Quantum energy of scalar vibrations on the trilayer square lattice with two types of bond at T = 1/4

The infinite trilayer square lattice has sites A, B and C in each cell (r₁,r₂). With a bare letter meaning cell 0, the bonds of type 1 are the translates of A–B, B–B(1,0), B–B(0,1) and B–C; those of type 2 are the translates of A–A(1,0), A–A(0,1), C–C(1,0) and C–C(0,1). Each site has one displacement u, with mass 1 on A, C and 2 on B. Bonds have energy ½κ(u − u′)², with κ = 1 on type 1 and 2 on type 2. With ħ and Boltzmann's constant 1, bound W, the excess of the quantum over the classical mean energy per mode.

Bounds are rounded outwards (lower ones down, upper ones up), and the gaps between them come from the printed numbers.

W is the mean of g = T(y coth y − 1), y = 2√x, over the eigenvalues x = ω² of D, the matrix of force constants with each row divided by the mass of its site. As a sum of 2Tx/(x + ν²) over Matsubara frequencies ν, g(x) has derivatives of alternating sign. The absolute entries of D map the site weights (2, 1, 2) to (35, 7, 35), at most 35/2 times as much, so x ≤ 35/2.

Each of the two sites A and C has four springs of 2 to mass 1 and one spring of 1 to mass 2, so Dᵢᵢ = 9 and (D²)ᵢᵢ = 9² + 4×4 + 1/2 = 195/2.
Site B has four springs of 1 to mass 2 and two springs of 1 to mass 1, so Dᵢᵢ = 3 and (D²)ᵢᵢ = 3² + 4×1/4 + 2×1/2 = 11.

For k = 0, 1, …, the moments mₖ = ⟨xᵏ⟩ begin 1, 7, 206/3, 798, 122069/12, 549593/4, 11591413/6, 55955431/2. The means of (35/2 − x)xᵏ begin 21/2, 323/6, 1211/3, 45511/12, 974857/24, 11341613/24.

A Gauss, Radau or Lobatto rule replaces the spectrum by a few weighted nodes with the same moments up to order K, fixing none, one or both ends of x's range as nodes. The others are the roots of a polynomial that is orthogonal under the weight which vanishes at those ends. The rule integrates a Hermite interpolant of g, whose remainder has one sign, so rules with a node at 0 give lower bounds and the others upper bounds.
K = 1: Lobatto gives (3/5) g(0) + (2/5) g(35/2), so W ≥ 0.736.
   Gauss gives g(7), so W ≤ 1.073.
K = 2: Radau gives (59/206) g(0) + (147/206) g(206/21), so W ≥ 0.939.
   Radau gives 0.8486 g(323/63) + (236/1559) g(35/2) ≈ 0.749 + 0.279, so W ≤ 1.028.
K = 3: Lobatto gives 0.1898 g(0) + 0.7178 g(2422/323) + 0.09243 g(35/2) ≈ 0 + 0.803 + 0.170, so W ≥ 0.973.
   Gauss, from the roots of 177x² − 2856x + 7838, gives 0.6170 g(3.506) + 0.3830 g(12.63) ≈ 0.424 + 0.585, so W ≤ 1.009.
K = 4: Radau, from the roots of 31352x² − 590793x + 2221270, gives 0.1074 g(0) + 0.61283 g(5.1883) + 0.27977 g(13.656) ≈ 0 + 0.5449 + 0.4470, so W ≥ 0.991.
   Radau, from the roots of 96514x² − 1302581x + 2967885, gives 0.5113 g(2.903) + 0.4397 g(10.59) + 0.04903 g(35/2) ≈ 0.309 + 0.606 + 0.090, so W ≤ 1.005.
K = 5: Lobatto, from the roots of 659530x² − 10491503x + 32205837, gives 0.07026 g(0) + 0.54362 g(4.1550) + 0.350726 g(11.7526) + 0.03539 g(35/2) ≈ 0 + 0.41847 + 0.51350 + 0.06518, so W ≥ 0.9971.
   Gauss, from the roots of 2862676x³ − 73046028x² + 511043117x − 845890011, gives 0.40770 g(2.4027) + 0.42293 g(8.3043) + 0.16937 g(14.810) ≈ 0.2153 + 0.5037 + 0.2836, so W ≤ 1.0026.

Gaps are relative to the last row's midpoint, W ≈ 1.00, and some odd K are skipped.
K | W ≥ | W ≤ | gap/W
6 | 0.9997 | 1.0019 | 0.22%
7 | 1.0003 | 1.0015 | 0.12%
8 | 1.00076 | 1.00123 | 0.047%
10 | 1.000975 | 1.001076 | 0.010%
12 | 1.001018 | 1.001041 | 0.0023%
14 | 1.0010278 | 1.0010329 | 0.00051%
16 | 1.0010298 | 1.0010311 | 0.00013%
17 | 1.00103015 | 1.00103070 | 5.5×10⁻⁵%
These rules and 20 exact moments took 0.2 s. The Wigner–Kirkwood series begins 7/3 − 824/135 + 1216/45 − 1953104/14175 ≈ −114.5, with growing terms. Over a range of T, K = 8 gives:
T | W ≥ | W ≤
1 | 0.508062 | 0.508063
1/2 | 0.785068 | 0.785074
1/4 | 1.00076 | 1.00123
1/8 | 1.1218 | 1.1243
1/16 | 1.1828 | 1.1868

The derivatives of √x and ln x alternate too, so the K = 17 rules put the zero-point energy per mode at 1.24777 ≤ ⟨ω⟩/2 ≤ 1.24839. For the classical free energy T⟨ln(ω/T)⟩ they give only the upper bound 0.5572, since the lower rule has a node at ω = 0.